Magnetization steps of spins 5/2 on a butterfly with four outer sites

All 8 sites have spin s = 5/2. H = Σ J Sᵢ·Sⱼ over 13 bonds:
J = 1 on 1–2, 1–3, 1–4, 1–5, 1–6, 2–3, 2–4, 2–7, 2–8, 3–5, 3–7, 4–6, 4–8
Bound the lowest energy E(S) of each total spin. With M the total Sᶻ, which M are provably the ground state's in H − hM?

Bounds on E(S) are rounded outwards (lower ones down, upper ones up), and the largest ε is rounded up. Gaps, steps and percentages come from the printed numbers.

The polarized state has E(20) = 13×6.25 = 81.25. A magnon Σ uᵢS⁻ᵢ lowers this by ε if εuᵢ = Σⱼ J sⱼ(uᵢ − uⱼ). Here Σⱼ J sⱼ is 12.5 on {1,2}, 10 on {3,4} and 5 on {5,6,7,8}, which leads to ε(ε − 5)(ε − 10)(ε − 15)(ε² − 15ε + 75/2)(ε² − 20ε + 125/2) = 0. The largest ε is the top root of ε² − 20ε + 125/2, just under 16.1238. With each spin split into 2s spins 1/2, magnons are bosons whose hard cores and SᶻSᶻ repulsion (J > 0) only raise the energy, so E(20 − k) ≥ 81.25 − 16.1238k, and ε is the saturation field.

For S = 12, split H − 7.5M into solvable pieces, whose minima add up to a lower bound. S(A) sums the spins on the sites A, and a ⊗ b → c gives the sizes of two spins and of their sum. M′ is a piece's own M:
  0.5 S₁·S(5,6) − 2.5M′ is least at 5/2 ⊗ 5 → 9/2: 0.5×(−7) − 2.5×(9/2) = −14.75; likewise S₂·S(7,8)
  0.5 S₃·S(5,7) − 3.25M′ is least at 5/2 ⊗ 5 → 11/2: 0.5×(−1.5) − 3.25×(11/2) = −18.625; likewise S₄·S(6,8)
  0.25 S(1,2,3)² − 0.75M′ is least at spin 1/2: 0.25×0.75 − 0.75×(1/2) = −0.1875; likewise S(1,2,4)²
  0.25 S(1,3,5)² − 1.75M′ is least at spin 5/2: 0.25×8.75 − 1.75×(5/2) = −2.1875; likewise S(1,4,6)², S(2,3,7)² and S(2,4,8)²
Bonds in several pieces get their full J: 2×0.5 = 1 on 1–2, 1–3, 1–5, 3–5 (and bonds equivalent by symmetry). The pieces' fields total 2.5 + 2×1.75 + 2×0.75 = 7.5 on 1, 2; 3.25 + 2×1.75 + 0.75 = 7.5 on 3, 4; 3.25 + 2.5 + 1.75 = 7.5 on 5, 6, 7, 8. Subtract the squares' s(s+1) terms, 39.375. The sum is −2×14.75 − 2×18.625 − 2×0.1875 − 4×2.1875 − 39.375 = −115.25, so at M = S, E(S) ≥ −115.25 + 7.5S.

A moment bound minimizes ⟨H⟩ requiring only ⟨O†O⟩ ≥ 0 for spin polynomials O of a given degree (at degree 3, scalars and vectors on connected sites), and that S² acts as S(S+1) in the moments used. From degree 2 it also uses two facts about a sector's lowest state: ⟨[H, Sᵢ·Sⱼ×Sₖ]⟩ = 0, and ⟨[O, [H, O]]⟩ ≥ 0 for O = Σ c Sᵢ·Sⱼ. At S = 12 the sizes are 10 (<0.1 s), 128 (0.1 s) and 645 (0.6 s) moments. Certified bounds on E(S), with the pieces retuned for each S:
S | multiplets | magnons ≥ | pieces ≥ | degree 1 ≥ | degree 2 ≥ | degree 3 ≥ | trial ≤
19 | 7 | 65.12 | 63.12 | 43.91 | 65.07 | 65.12 | 65.13
18 | 28 | 49.00 | 45.83 | 30.12 | 50.01 | 50.11 | 50.12
17 | 84 | 32.87 | 30.54 | 17.52 | 36.06 | 36.23 | 36.24
16 | 210 | 16.75 | 16.25 | 6.14 | 23.24 | 23.50 | 23.51
15 | 462 | 0.63 | 3.99 | −3.98 | 11.59 | 11.95 | 11.96
14 | 916 | −15.50 | −7.08 | −12.76 | 1.19 | 1.59 | 1.61
13 | 1660 | −31.62 | −16.50 | −20.13 | −7.92 | −7.52 | −7.50
12 | 2779 | −47.75 | −25.25 | −26.63 | −15.74 | −15.35 | −15.32
11 | 4333 | −63.87 | −32.75 | −32.63 | −22.30 | −21.84 | −21.76
10 | 6328 | −79.99 | −39.75 | −38.13 | −27.98 | −27.33 | −26.87
9 | 8680 | −96.12 | −45.72 | −43.13 | −33.09 | −32.39 | −31.91
8 | 11,200 | −112.24 | −50.54 | −47.63 | −37.71 | −37.07 | −36.74
7 | 13,600 | −128.36 | −54.88 | −51.62 | −41.83 | −41.33 | −41.22
6 | 15,520 | −144.49 | −58.25 | −54.79 | −45.34 | −44.87 | −44.78
5 | 16,576 | −160.61 | −59.75 | −57.04 | −47.95 | −47.48 | −47.38
4 | 16,429 | −176.74 | −59.75 | −58.48 | −49.69 | −49.20 | −49.09
3 | 14,875 | −192.86 | −59.75 | −59.19 | −50.63 | −50.15 | −49.99
2 | 11,900 | −208.98 | −59.75 | −59.30 | −50.98 | −50.50 | −50.27
1 | 7700 | −225.11 | −59.75 | −59.00 | −51.01 | −50.54 | −50.21
0 | 2666 | −241.23 | −59.75 | −58.44 | −50.85 | −50.42 | −50.23

Relative to the spectrum's width, about 81.25 + 50.27 = 131.52, the worst gaps to the trial energies are 145% for magnons (at S = 0), 11% for pieces (at S = 9), 16% for degree 1 (at S = 19), 0.90% for degree 2 (at S = 9) and 0.36% for degree 3 (at S = 9).

M = S is lowest wherever its trial energy − hS is below the lower bound − hS′ of every other spin S′. That proves these steps below saturation:
  M = 3 between h = −49.99 + 50.5 = 0.51 and −49.2 + 49.99 = 0.79
  M = 4 between h = −49.09 + 50.15 = 1.06 and −47.48 + 49.09 = 1.61
  M = 5 between h = −47.38 + 49.2 = 1.82 and −44.87 + 47.38 = 2.51
  M = 6 between h = −44.78 + 47.48 = 2.7 and −41.33 + 44.78 = 3.45
  M = 7 between h = −41.22 + 44.87 = 3.65 and −37.07 + 41.22 = 4.15
  M = 11 between h = −21.76 + 27.33 = 5.57 and −15.35 + 21.76 = 6.41
  M = 12 between h = −15.32 + 21.84 = 6.52 and −7.52 + 15.32 = 7.8
  M = 13 between h = −7.5 + 15.35 = 7.85 and 1.59 + 7.5 = 9.09
  M = 14 between h = 1.61 + 7.52 = 9.13 and 11.95 − 1.61 = 10.34
  M = 15 between h = 11.96 − 1.59 = 10.37 and 23.5 − 11.96 = 11.54
  M = 16 between h = 23.51 − 11.95 = 11.56 and 36.23 − 23.51 = 12.72
  M = 17 between h = 36.24 − 23.5 = 12.74 and 50.11 − 36.24 = 13.87
  M = 18 between h = 50.12 − 36.23 = 13.89 and 65.12 − 50.12 = 15
  M = 19 between h = 65.13 − 50.11 = 15.02 and 81.25 − 65.13 = 16.12
The widest of these, at 3/5 of the full M, spans 7.9% of the saturation field. The table leaves M = 0, 1, 2, 8, 9 and 10 undecided.